The ground-state spin of spins 1 on a ring of 9 with second-neighbour bonds

All 9 sites have spin s = 1. H = Σ J Sᵢ·Sⱼ over 18 bonds:
J = 1 on the path 1–2–…–9, 1–3, 1–8, 1–9, 2–4, 2–9, 3–5, 4–6, 5–7, 6–8, 7–9
Without diagonalizing, which total spin from 0 to 9 has the least energy E(S)? M is the total Sᶻ.

Bounds are rounded outwards (lower ones down, upper ones up). Differences and the percentage come from the printed bounds.

Lieb–Mattis fails on the loop 1–2–3–1, with its 3 antiferromagnetic bonds. A best collinear state turns 2, 3, 6, 7 down and frustrates 1–8, 1–9, 2–3, 4–5, 6–7, 8–9, for an energy −18 + 2×6 = −6 and |M| = 1. Others tie with it at |M| = 3.

S(A) sums the spins on the sites A, and a ⊗ b → c gives the sizes of two spins and of their sum. In a coupled state Sᵢ acts as gᵢS(A) (projection theorem), with g = 1 at first. Joining A to B adds the energy K times the product S(A)·S(B), where K = Σ J gᵢgⱼ over the bonds between them:
  Align S(1,4,7) to 3: g = 1/3.
  Align S(2,5,8) to 3: g = 1/3.
  Align S(3,6,9) to 3: g = 1/3.
  S(1,4,7) with S(2,5,8), 3 ⊗ 3 → 3: product (12 − 12 − 12)/2 = −6, K = 6×1×(1/3)×(1/3) = 2/3, energy −4; g scales by 1/2 and 1/2.
  S(1,2,4,5,7,8) with S(3,6,9), 3 ⊗ 3 → 0: product (0 − 12 − 12)/2 = −12, K = 12×1×(1/6)×(1/3) = 2/3, energy −8.
So min E ≤ −4 − 8 = −12, with S = 0. A matrix-product state certifies E(0) ≤ −13.003. Any sector with a lower bound above that is out.

Split H − 4M into solvable pieces and their symmetry images, whose minima add up to a lower bound. M′ is a piece's own M:
  0.5 S₁·S₃ − 0.5M′ is least at 1 ⊗ 1 → 0: 0.5×(−2) − 0.5×0 = −1; likewise S₁·S₈, S₂·S₄, S₂·S₉, S₃·S₅, S₄·S₆, S₅·S₇, S₆·S₈ and S₇·S₉
  0.25 S(1,2,3)² − M′ is least at spin 1: 0.25×2 − 1×1 = −0.5 [9 images]
Bonds in several pieces get their full J: 2×0.5 = 1 on 1–2, 1–3 (and bonds equivalent by symmetry). The pieces' fields total 3×1 + 2×0.5 = 4 on every site. Subtract the squares' s(s+1) terms, 13.5. The sum is −9×1 − 9×0.5 − 13.5 = −27, so at M = S, E(S) ≥ −27 + 4S. That reaches −13.003 at S ≈ 3.50, and excludes S ≥ 4.

A moment bound minimizes ⟨H⟩ requiring only ⟨O†O⟩ ≥ 0 for spin polynomials O of a given degree (at degree 3, scalars and vectors on connected sites), and that S² acts as S(S+1) in the moments used. Optimality adds two facts about a sector's lowest state: ⟨[H, Sᵢ·Sⱼ×Sₖ]⟩ = 0, and ⟨[O, [H, O]]⟩ ≥ 0 for O = Σ c Sᵢ·Sⱼ. Certified bounds on E(S) (costs are for S = 0), with a dash where one wasn't run:
S | multiplets | degree 1 (4 moments, <0.1 s) ≥ | degree 2 (54, <0.1 s) ≥ | + optimality (54, <0.1 s) ≥ | + degree 3 (347, 0.4 s) ≥ | trial ≤
0 | 232 | −18.001 | −13.476 | −13.426 | −13.080 | −13.003
1 | 603 | −17.334 | −12.832 | −12.771 | −12.485 | −12.307
2 | 750 | −16.001 | −11.497 | – | – | –
3 | 672 | −14.001 | −9.411 | – | – | –
The spins not listed are already excluded.

Degree 1 removes none; degree 2 removes S = 1, 2 and 3. E(0) is enclosed to 0.077 (0.59% of 13.003). So the ground state has S = 0, and not the collinear 1 or 3. The lowest level of another spin lies between −12.485 + 13.003 = 0.518 and −12.307 + 13.08 = 0.773 higher.

Uncertified, symmetrized ⟨Sᵢ·Sⱼ⟩ at S = 0 in the last relaxation (trial state in brackets), for one bond of each symmetry class: −0.62 (−0.62) on 1–2, −0.84 (−0.82) on 1–3.